Stability against breakup of charges (+6, −2, −1, −3) of masses (2, 1.5, 1, 1)

Four point charges move in continuous three-dimensional space, with H = Σ pᵢ²/2mᵢ + Σᵢ<ⱼ qᵢqⱼ/rᵢⱼ and ħ = 1. Particles 1 to 4 have charges +6, −2, −1, −3 and masses 2, 1.5, 1, 1. E is the bottom of the spectrum, at zero total momentum. Labels such as 12 name groups of particles. Is there a bound state, and by how much?

All bounds are rounded outwards (lower ones down, upper ones up). Percentages come from the printed numbers and, except the first trial function's, are rounded down.

By the HVZ theorem the continuum starts at the lowest breakup into two fragments. A trial energy proves binding only against lower bounds on those. A fragment with no attraction counts as 0, and a pair with attraction −g/r and ν = 1/mᵢ + 1/mⱼ has −g²/(2ν). Triples are bounded below by a verified local energy (Barta) or by their pairs. Upper bounds come from Gaussians or from their own breakups. Rounded outwards:
12: g = 12, ν = 7/6, energy [−61.715, −61.714]
13: g = 6, ν = 1.5, energy −12
14: g = 18, ν = 1.5, energy −108
123: [−68.253, −68.135], at least 10% below its pair 12
124: [−134.183, −133.527], at least 23% below its pair 14
134: [−111.834, −111.590], at least 3.3% below its pair 14

The breakups are:
fragments | their charges | energy
124 + 3 | +1, −1 | [−134.183, −133.527]
134 + 2 | +2, −2 | [−111.834, −111.590]
14 + 23 | +3, −3 | −108
123 + 4 | +3, −3 | [−68.253, −68.135]
12 + 34 | +4, −4 | [−61.715, −61.714]
13 + 24 | +5, −5 | −12
234 + 1 | −6, +6 | 0
The lowest is 124 + 3. If the lowest breakup has oppositely charged fragments, their 1/r tail binds them. Here every breakup is of that type. So the system is bound whatever a trial function gives.

A first trial function is exp(−Σ aᵢⱼrᵢⱼ²), with a₁₂ = 15, a₁₃ = 0.14, a₁₄ = 37 and the rest zero. Its kinetic energy is (3/2)Σaν ≈ (3/2)(15 × 7/6 + 0.14 × 1.5 + 37 × 1.5) ≈ 109.8. Each ⟨1/r⟩ is √(8/(πΩ)), where Ω is the pair's resistance in a network of conductances aᵢⱼ: Ω₁₂ = 0.06667, Ω₁₃ = 7.143, Ω₁₄ = 0.02703, Ω₂₃ = 7.210, Ω₂₄ = 0.09369, Ω₃₄ = 7.170. The potential energy is −12 × 6.180 − 6 × 0.5971 − 18 × 9.706 + 2 × 0.5943 + 6 × 5.213 + 3 × 0.5960 ≈ −218.2. The total, about −108.4, is 19% short of −134.183.

Sums of such Gaussians, with every aᵢⱼ locally optimized as a random search adds terms, under a growing cap on their widths, give in ball arithmetic the upper bounds U. Margins are relative, and rounded down.
Gaussians | U | margin below −134.183 | below −133.527 (no proof) | seconds
1 | −109.4 | −18.5% | −18.1% | 0.01
3 | −128.4 | −4.31% | −3.84% | 0.05
8 | −133.0 | −0.882% | −0.395% | 0.2
20 | −133.841 | −0.255% | 0.235% | 0.8
60 | −133.976 | −0.155% | 0.336% | 2.5
200 | −133.993 | −0.142% | 0.348% | 9.9

The system is bound, as argued above. But U doesn't get below −134.183, so no least binding energy is proved. A separate splitting of H into triples gives E ≥ −134.60, so the binding energy is at most 1.08.

In the last trial state (⟨1/r⟩ is rounded so as to raise the energy, and ⟨r⟩ is uncertified):
pairs | qᵢqⱼ | ⟨1/r⟩ | ⟨r⟩ | ⟨r⟩ of the pair alone
12 | −12 | 8.2780 | 0.189 | 0.146
13 | −6 | 0.96928 | 1.62 | 0.375
14 | −18 | 11.241 | 0.136 | 0.125
23 | +2 | 0.93987 | 1.63 | –
24 | +6 | 5.7950 | 0.232 | –
34 | +3 | 0.95129 | 1.63 | –